Adding strictly correlated atoms to 10 sites of a simple cubic lattice

A finite lattice model has any number of atoms, at most one per site. The sites are A (0,0,0), B (0,1,0), C (5,0,0), D (4,1,0), E (3,0,1), F (4,0,1), G (5,0,1), H (3,1,1), J (5,1,1), K (5,2,1). The soft-core pair energy 200/(1 + r⁶/8) is rounded to w = 178, 100, 46, 22, 12, 7, 3, 2, 1, 0, 0, 0, 0, 0, 0, 0 at squared distances r² = 1, 2, 3, 4, 5, 6, 8, 10, 11, 16, 17, 18, 25, 26, 27, 30. For 0 ≤ x ≤ 0.9 the mean occupations are ρ = A 0.2, B 0.55, C 0.5, D 0.4, E 0.55, F 0.55, G 0.3, H 0.45, J x, K 0.1 + x. A plan is a mixture of configurations (lists of occupied sites) with these means, and V(x) is the least mean repulsion of any plan.

The pair energies are
    B C   D  E   F   G   H   J   K
A 178 0   0  2   0   0   1   0   0
B     0   0  1   0   0   2   0   0
C       100 12 100 178   7 100  12
D           46 100  46 100 100  46
E              178  22 178  12   3
F                  178 100 100  12
G                       12 178  22
H                           22  12
J                              178

Lower bounds. For a potential u on the sites, let c be the least of repulsion minus summed u over the 1024 configurations. Averaging over a plan gives V(x) ≥ c + Σ u_i ρ_i(x), a line of slope u_J + u_K. Each u below is optimal at the stated x, and a configuration that attains c is in brackets.
1. At x = 0, u = (1, 1, 112, 146, 225, 278, 68, 142, 112, 15) has c = 208 − 533 = −325 (ACFH) and Σuρ = 477.6 + 127x, so V ≥ 152.6 + 127x.
2. At x = 0.9, u = (1, 1, 219, 287, 235, 385, 268, 176, 468, 249) has c = 644 − 1498 = −854 (ACFHJK) and Σuρ = 750.55 + 717x, so V ≥ −103.45 + 717x.
3. Lines 1 and 2 cross at x ≈ 0.43, where u = (1, 1, 207, 241, 232, 373, 213, 164, 257, 71) has c = 430 − 1002 = −572 (ACFHJ) and Σuρ = 678.2 + 328x, so V ≥ 106.2 + 328x.
4. Lines 1 and 3 cross at x ≈ 0.23, where u = (1, 1, 119, 153, 211, 285, 89, 142, 133, 36) has c = 244 − 583 = −339 (ACFHK) and Σuρ = 488.45 + 169x, so V ≥ 149.45 + 169x.
5. Lines 2 and 3 cross at x ≈ 0.54, where u = (1, 1, 212, 260, 237, 378, 213, 178, 393, 207) has c = 430 − 1162 = −732 (ACFHJ) and Σuρ = 713.7 + 600x, so V ≥ −18.3 + 600x.
6. Lines 1 and 4 cross at x ≈ 0.08, where u = (1, 1, 119, 167, 225, 285, 75, 156, 119, 36) has c = 244 − 597 = −353 (ACFHK) and Σuρ = 503.85 + 155x, so V ≥ 150.85 + 155x.
7. Lines 3 and 4 cross at x ≈ 0.27, where u = (1, 1, 207, 241, 232, 373, 178, 164, 222, 36) has c = 430 − 967 = −537 (ACFHJ) and Σuρ = 664.2 + 258x, so V ≥ 127.2 + 258x.
8. Lines 3 and 5 cross at x ≈ 0.46, where u = (1, 1, 207, 241, 232, 373, 213, 164, 379, 193) has c = 430 − 1124 = −694 (ACFHJ) and Σuρ = 690.4 + 572x, so V ≥ −3.6 + 572x.
9. Lines 2 and 5 cross at x ≈ 0.73, where u = (1, 1, 219, 267, 237, 385, 253, 178, 433, 214) has c = 644 − 1430 = −786 (ACFHJK) and Σuρ = 736.55 + 647x, so V ≥ −49.45 + 647x.
10. Lines 1 and 6 cross at x ≈ 0.06, where u = (1, 1, 112, 160, 225, 278, 68, 156, 112, 29) has c = 208 − 547 = −339 (ACFH) and Σuρ = 490.9 + 141x, so V ≥ 151.9 + 141x.
11. Lines 5 and 9 cross at x ≈ 0.66, where u = (1, 1, 219, 267, 237, 385, 220, 178, 400, 214) has c = 644 − 1397 = −753 (ACFHJK) and Σuρ = 726.65 + 614x, so V ≥ −26.35 + 614x.
12. Lines 2 and 9 cross at x ≈ 0.77, where u = (1, 1, 219, 287, 237, 385, 253, 178, 453, 234) has c = 644 − 1470 = −826 (ACFHJK) and Σuρ = 746.55 + 687x, so V ≥ −79.45 + 687x.

Upper bounds. At both ends, and wherever the highest line changes, a plan attains it:
x = 0: 0.3 BDEG + 0.25 CFH + 0.2 ACFH + 0.1 BDE + 0.1 BEFK + 0.05 BCE costs 0.3·115 + 0.25·207 + 0.2·208 + 0.1·47 + 0.1·194 + 0.05·13 = 152.6.
Lines 1 and 10, x = 0.7/14 = 0.05: 0.3 BDEG + 0.25 CFH + 0.2 ACFH + 0.1 BEFK + 0.05 BCEK + 0.05 BDE + 0.05 BDEJ costs 0.3·115 + 0.25·207 + 0.2·208 + 0.1·194 + 0.05·28 + 0.05·47 + 0.05·159 = 158.95.
Lines 10 and 6, x = 1.05/14 = 0.075: 0.3 BDEG + 0.25 CFH + 0.175 ACFH + 0.075 BCEK + 0.075 BDEJ + 0.075 BEFK + 0.025 AFHK + 0.025 BDEF costs 0.3·115 + 0.25·207 + 0.175·208 + 0.075·28 + 0.075·159 + 0.075·194 + 0.025·125 + 0.025·325 = 162.475.
Lines 6 and 4, x = 1.4/14 = 0.1: 0.3 BDEG + 0.2 ACFH + 0.2 CFH + 0.1 BDEJ + 0.1 BEFK + 0.05 BCEK + 0.05 CFHK costs 0.3·115 + 0.2·208 + 0.2·207 + 0.1·159 + 0.1·194 + 0.05·28 + 0.05·243 = 166.35.
Lines 4 and 7, x = 22.25/89 = 0.25: 0.3 BDEG + 0.25 CFHK + 0.1 ACFH + 0.1 ACFHK + 0.1 BDEJ + 0.1 BEFJ + 0.05 BCEJ costs 0.3·115 + 0.25·243 + 0.1·208 + 0.1·244 + 0.1·159 + 0.1·291 + 0.05·125 = 191.7.
Lines 7 and 3, x = 21/70 = 0.3: 0.3 BDEG + 0.25 CFHK + 0.15 ACFHK + 0.1 BDEJ + 0.1 BEFJ + 0.05 ACFHJ + 0.05 BCEJ costs 0.3·115 + 0.25·243 + 0.15·244 + 0.1·159 + 0.1·291 + 0.05·430 + 0.05·125 = 204.6.
Lines 3 and 8, x = 109.8/244 = 0.45: 0.3 BDEGK + 0.25 CFHK + 0.2 ACFHJ + 0.1 BDEJ + 0.1 BEFJ + 0.05 BCEJ costs 0.3·186 + 0.25·243 + 0.2·430 + 0.1·159 + 0.1·291 + 0.05·125 = 253.8.
Lines 8 and 5, x = 14.7/28 = 0.525: 0.3 BDEGK + 0.2 ACFHJ + 0.175 CFHK + 0.1 BDEJ + 0.1 BEFJK + 0.075 CFHJ + 0.05 BCEJK costs 0.3·186 + 0.2·430 + 0.175·243 + 0.1·159 + 0.1·484 + 0.075·429 + 0.05·318 = 296.7.
Lines 5 and 11, x = 8.05/14 = 0.575: 0.3 BDEGK + 0.125 CFHJ + 0.125 CFHK + 0.1 ACFHJ + 0.1 AFHJK + 0.1 BCDEJ + 0.1 BEFJK + 0.05 BCEJK costs 0.3·186 + 0.125·429 + 0.125·243 + 0.1·430 + 0.1·425 + 0.1·371 + 0.1·484 + 0.05·318 = 326.7.
Lines 11 and 9, x = 23.1/33 = 0.7: 0.3 BDEGK + 0.15 CFHJK + 0.1 ACFHJK + 0.1 AFHJK + 0.1 BCDEJ + 0.1 BEFJK + 0.1 CFHJ + 0.05 BCEJK costs 0.3·186 + 0.15·643 + 0.1·644 + 0.1·425 + 0.1·371 + 0.1·484 + 0.1·429 + 0.05·318 = 403.45.
Lines 9 and 12, x = 30/40 = 0.75: 0.25 BDEGK + 0.25 CFHJK + 0.1 ACFHJK + 0.1 AFHJK + 0.1 BCDEJ + 0.1 BEFJK + 0.05 BCEJK + 0.05 BDEGJ costs 0.25·186 + 0.25·643 + 0.1·644 + 0.1·425 + 0.1·371 + 0.1·484 + 0.05·318 + 0.05·405 = 435.8.
Lines 12 and 2, x = 24/30 = 0.8: 0.25 CFHJK + 0.2 ACFHJK + 0.2 BDEGK + 0.1 BDEGJ + 0.1 BDEJK + 0.1 BEFJK + 0.05 BCEJK costs 0.25·643 + 0.2·644 + 0.2·186 + 0.1·405 + 0.1·386 + 0.1·484 + 0.05·318 = 470.15.
x = 0.9: 0.25 CFHJK + 0.2 ACFHJK + 0.2 BDEGJK + 0.1 BDEGK + 0.1 BDEJK + 0.1 BEFJK + 0.05 BCEJK costs 0.25·643 + 0.2·644 + 0.2·654 + 0.1·186 + 0.1·386 + 0.1·484 + 0.05·318 = 541.85.
Mixing neighbouring plans attains it in between, so V is exact throughout. Its greatest sag below its end-to-end chord is 93.43, and relative to that the largest gap was 44% with 2 lines, 24% with 3 or 4, 3.3% with 5 to 8, 1.3% with 9 or 10 and 0.92% with 11.

At a kink two potentials are optimal, so their difference stops a combination of counts n from fluctuating:
x | slope | in every optimal plan
0.05 | 127 → 141 | n(DHK) = 1
0.075 | 141 → 155 | n(CDFGJK) = 2
0.1 | 155 → 169 | n(GJ) − n(DEH) = −1
0.25 | 169 → 258 | 89n(GJ) + 88n(CDF) + 22n(H) + 21n(E) = 198, and also n(GHJ) = 1
0.3 | 258 → 328 | n(GJK) = 1
0.45 | 328 → 572 | n(JK) = 1
0.525 | 572 → 600 | 19n(D) + 14n(HJK) + 5n(CEF) = 38, and also n(DHJK) = 2
0.575 | 600 → 614 | n(CDFGJK) = 3
0.7 | 614 → 647 | n(GJ) = 1
0.75 | 647 → 687 | n(DJK) = 2
0.8 | 687 → 717 | 15n(GJK) − 2n(EH) = 28
For any bias b between 328 and 572, V(x) − bx is least at x = 0.45. The mean total is whole at x = 0.2, with no kink.